Contact forces on a line: energy bounds for ABCD with masses 1 : 1 : 2 : 1

Particles on a continuous line, at zero total momentum, have H = Σpᵢ²/2mᵢ − Σgᵢⱼ δ(xᵢ − xⱼ), with ħ = 1, masses m_A = 1, m_B = 1, m_C = 2 and m_D = 1, and couplings g_AB = 3, g_AC = 2, g_AD = 4, g_BC = −1, g_BD = 4 and g_CD = 2. Bound the bottom E of the spectrum of ABCD, and test its stability.

Bounds given as decimals are rounded outwards (lower ones down, upper ones up), and decimal values of ε down. Percentages come from the printed numbers.

Pairs. If the kinetic energy is shared out as Σaᵢⱼpᵢⱼ², with pᵢⱼ conjugate to xᵢ − xⱼ, each attractive pair contributes at least −g²/4a. With μ the reduced mass, the naive a = 1/(6μ) drops the pairs' overall motion, and Hall and Post's a = (mᵢ + mⱼ)/(2μΣm) does not. Their optimized version also mixes spectators' momenta into each pᵢⱼ (particles are numbered alphabetically). Percentages are gaps to the best upper bound, relative to its size.
The attractive pairs AB, AC, AD, BD and CD get a = (1/3, 1/4, 1/3, 1/3, 1/4) and E ≥ −27/4 − 4 − 12 − 12 − 4 = −155/4 (125%), or a = (2/5, 9/20, 2/5, 2/5, 9/20) and E ≥ −45/8 − 20/9 − 10 − 10 − 20/9 = −2165/72 (74%). With p₁₂ = (p₁ − p₂)/2 + (1/10)p₃ + (1/30)p₄, p₁₃ = (p₁ − p₃)/2 + (1/8)p₂ + (3/32)p₄, p₁₄ = (p₁ − p₄)/2 − (3/64)p₂ − (1/128)p₃, p₂₄ = (p₂ − p₄)/2 − (11/138)p₁ − (8/69)p₃ and p₃₄ = (p₃ − p₄)/2 − (8/79)p₁ − (13/79)p₂, the shares can be a = (0.5258, 0.3672, 0.6479, 0.6763, 0.3614), rounded down, and E ≥ −21.86 (27%).

Orderings. Cut space into the orderings of the particles, and split each contact's g into shares y and y′ for the two orderings that meet there. In one ordering, give the particles numbers u that step up by y from left to right. Completing the squares |∂ᵢΨ + 2mᵢuᵢΨ|², with Σmu shifted to 0, absorbs those shares and leaves the energy ε = −2[Σmu² − (Σmu)²/Σm], so E ≥ min ε. One choice is y = g/2. Another is Barta's, 2mᵢuᵢ = −∂ᵢ ln ψ for ψ = exp(−Σκᵢⱼ|xᵢ − xⱼ|) with κ = μg, and then ε is ψ's local energy. Mirror images are counted together.
Here κ = 3/2 (AB), 4/3 (AC), 2 (AD), −2/3 (BC), 2 (BD) and 4/3 (CD).
ordering | ε for y = g/2 | 2mu from ψ | its ε
ABCD | −22/5 | −29/6, 1/6, −2/3, 16/3 | −937/36
ABDC | −158/5 | −29/6, 1/6, 8/3, 2 | −65/4
ACBD | −7 | −29/6, 2/3, −7/6, 16/3 | −961/36
ACDB | −92/5 | −29/6, 2/3, 4/3, 17/6 | −601/36
ADBC | −107/5 | −29/6, −4/3, 25/6, 2 | −89/4
ADCB | −62/5 | −29/6, −4/3, 10/3, 17/6 | −697/36
BACD | −14 | −17/6, −11/6, −2/3, 16/3 | −721/36
BADC | −158/5 | −17/6, −11/6, 8/3, 2 | −41/4
BCAD | −62/5 | −17/6, −10/3, 5/6, 16/3 | −769/36
BDAC | −188/5 | −17/6, −4/3, 13/6, 2 | −33/4
CABD | −147/5 | −2, −13/6, −7/6, 16/3 | −73/4
CBAD | −78/5 | −2, −25/6, 5/6, 16/3 | −97/4
Halving is limited by BDAC, where u = (0, 2, 4, 5) and E ≥ −2[70 − 16²/5] = −188/5 (118%). Barta's choice is limited by ACBD, and gives E ≥ −961/36 (55%).

Best shares. Maximizing min ε, with y + y′ ≥ g at each contact, is a convex problem, whose solution is rounded here. The last column compares its multipliers with the orderings' probabilities in the best one-term trial state, each rounded so that they add up to 1.
ordering | y | ε | probability
ABCD | 2.1, −0.32, 2.4 | −17.71 | 0.066 / 0.053
ABDC | 1.8, 1.81, −0.4 | −17.79 | 0.087 / 0.095
ACBD | 2.15, −0.68, 2.65 | −17.64 | 0.074 / 0.057
ACDB | 2.14, 0.63, 1.35 | −17.71 | 0.085 / 0.082
ADBC | 1.85, 2.19, −1.34 | −17.67 | 0.096 / 0.084
ADCB | 1.87, 1.37, 0.34 | −17.69 | 0.071 / 0.067
BACD | 0.9, 0.84, 2.27 | −17.74 | 0.078 / 0.070
BADC | 1.2, 2.17, −0.27 | −17.64 | 0.096 / 0.125
BCAD | 0.29, 1.16, 2.13 | −17.59 | 0.068 / 0.061
BDAC | 1.56, 1.83, −0.14 | −17.67 | 0.098 / 0.135
CABD | −0.15, 1.09, 2.44 | −17.71 | 0.089 / 0.094
CBAD | −1.29, 1.91, 2.15 | −17.68 | 0.092 / 0.077
So E ≥ −17.79, and with six decimals in y, E ≥ −17.69 (2.5%, 0.1 s).

Upper bounds. The state exp(−Σ c × gap between neighbours) is continuous if each rate c depends only on the two groups that the gap separates, and an ordering then has weight Π1/c, as does its mirror image.
Barta's ψ has c = 29/6 (A|BCD), 17/6 (B|ACD), 2 (C|ABD), 16/3 (D|ABC), 14/3 (AB|CD), 25/6 (AC|BD) and 37/6 (AD|BC), and the weighted mean of its ε gives E ≤ −16.39. Rates (4.6, 3.5, 2.8, 5, 5.2, 4.8, 5.9) give −17.12, and a sum of six such terms gives −17.26 (7.3 s).

Result. The same method bounds the fragments, whose energies are the break-up thresholds. For the whole cluster, −17.69 ≤ E ≤ −17.26. The thresholds obey E(ABD) ≥ −13.55, E(ACD) ≥ −8.67, E(BD) + E(AC) ≥ −5.34 and E(BCD) ≥ −5.12, and the rest are no lower than the last, so ABCD is stable by at least 3.7.